Partition function of an Ising antiferromagnet on a sawtooth ring of 4 triangles

Spins σ = ±1 on sites a to h have H = −ΣJσσ′ over 12 bonds.
J = −1: ac, bc, cd, ce
J = −2: ab, ag, ah, de, ef, eg, fg, gh
Bound ln Z at kT = 3.

Bounds are rounded outwards (lower ones down, upper ones up), and the gaps between them come from the printed numbers.

As a trial state, keep only the tree ab, ah, bc, ce, de, ef, gh. Correlations multiply along it, with t₁ = tanh(1/3) = 0.3215 and t₂ = tanh(2/3) = 0.5828, so the other bonds' J⟨σσ⟩ are: ac via b, −t₁t₂; ag via h, −2t₂²; cd via e, −t₁t₂; eg via cbah, 2t₁²t₂³; fg via ecbah, −2t₁²t₂⁴. Gibbs–Bogoliubov adds (−2t₁t₂ − 2t₂² + 2t₁²t₂³ − 2t₁²t₂⁴)/T to 8 ln 2 + 5 ln cosh(2/3) + 2 ln cosh(1/3), so ln Z ≥ 6.346. Retuning the tree's correlations gives 6.451, with ah moving most, to −0.39.

If a random tree contains each bond with probability ρ, then H is the mean of tree models with couplings J/ρ, and convexity bounds ln Z from above. With the two trees
ag, bc, ce, de, ef, fg, gh
ab, ac, ag, ah, cd, eg, fg
equally likely, ln Z ≤ 8 ln 2 + 3 ln cosh(4/3) + 4 ln cosh(2/3) ≤ 8.498. Weighting all spanning trees by Π|J| makes ρ = |J| times the effective resistance: 57/140 on ac, ce; 18/35 on bc, cd; 23/42 on ag, eg; 107/168 on ah, ef, fg, gh; 53/70 on ab, de. That gives 8.382.

Any n sites can hold Σρ ≤ n − 1, and within that limit the best ρ evens out |J|/ρ. Taking the densest part each time, and then contracting it, gives the bonds among a, e, f, g, h, with Σ|J| = 12 for four tree bonds; then the rest, with Σ|J| = 8 for three tree bonds. So ln Z ≤ 8 ln 2 + 4 ln cosh(1) + 3 ln cosh(8/9) ≤ 8.337, whatever the signs.

Splitting Z by the relative signs of some spins merges them into one, which feels the sum of their fields. Each line bounds one branch's ln Z with its own best ρ, after any constant ΣJσσ′/T among the merged spins.
a = h: field −2b − c − 4g; −2/3 + 7 ln 2 + ln cosh(4/3) + 2 ln cosh(1) + 3 ln cosh(8/9) ≤ 6.816
a = −h: field −2b − c; 2/3 + 7 ln 2 + 2 ln cosh(1) + 4 ln cosh(2/3) ≤ 7.217
a = h = b: field −2c − 4g; −4/3 + 6 ln 2 + ln cosh(4/3) + 4 ln cosh(1) ≤ 5.269
a = h = −b: field −4g; 6 ln 2 + ln cosh(4/3) + 2 ln cosh(1) + 2 ln cosh(2/3) ≤ 6.149
a = −h = b: field −2c; 6 ln 2 + 2 ln cosh(1) + 3 ln cosh(2/3) ≤ 5.649
a = −h = −b: field 0; 4/3 + 6 ln 2 + 2 ln cosh(1) + 2 ln cosh(2/3) ≤ 6.775
a = h = b = e: field −3c − 2d − 2f − 6g; −4/3 + 5 ln 2 + ln cosh(2) + ln cosh(4/3) + 2 ln cosh(1) ≤ 5.033
a = h = b = −e: field −c + 2d + 2f − 2g; −4/3 + 5 ln 2 + 2 ln cosh(1) + 2 ln cosh(2/3) ≤ 3.415
a = h = −b = e: field −c − 2d − 2f − 6g; 5 ln 2 + ln cosh(2) + ln cosh(4/3) + 2 ln cosh(2/3) ≤ 5.914
a = h = −b = −e: field c + 2d + 2f − 2g; 5 ln 2 + 2 ln cosh(1) + 2 ln cosh(2/3) ≤ 4.749
a = −h = b = e: field −3c − 2d − 2f − 2g; 5 ln 2 + 4 ln cosh(1) ≤ 5.201
a = −h = b = −e: field −c + 2d + 2f + 2g; 5 ln 2 + 2 ln cosh(1) + 2 ln cosh(2/3) ≤ 4.749
a = −h = −b = e: field −c − 2d − 2f − 2g; 4/3 + 5 ln 2 + 2 ln cosh(1) + 2 ln cosh(2/3) ≤ 6.082
a = −h = −b = −e: field c + 2d + 2f + 2g; 4/3 + 5 ln 2 + 2 ln cosh(1) + 2 ln cosh(2/3) ≤ 6.082
The table sums Z over these branches and those of further splits, giving each its own retuned tree for the lower bound. The spins are picked greedily for the upper bound, in an untimed search. Gaps are relative to ln Z − 8 ln 2, which by enumeration is 1.315.
spins merged | ln Z ≥ | ln Z ≤ | gap | time
ah | 6.642 | 7.730 | 83% | 0.06 s
ahb | 6.683 | 7.508 | 63% | 0.1 s
ahbe | 6.728 | 7.519 | 60% | 0.2 s
ahbef | 6.826 | 7.035 | 16% | 0.3 s

Of four rings of 3 bonds, all are frustrated; of one ring of 4 bonds, none is frustrated. Enumeration gives the levels −8 (×36), −6 (×36), −4 (×10), −2 (×36), … and ln Z = 6.860. Bethe's choice ρ = 1 gives 7.423, which the bounds already show to be too high. At other temperatures, without branching, ln Z is bounded as follows.
T | tree ≥ | exact | reweighted ≤
12 | 5.62 | 5.66 | 5.75
6 | 5.82 | 5.95 | 6.32
3/2 | 8.45 | 9.19 | 14.19
3/4 | 13.45 | 14.32 | 27.37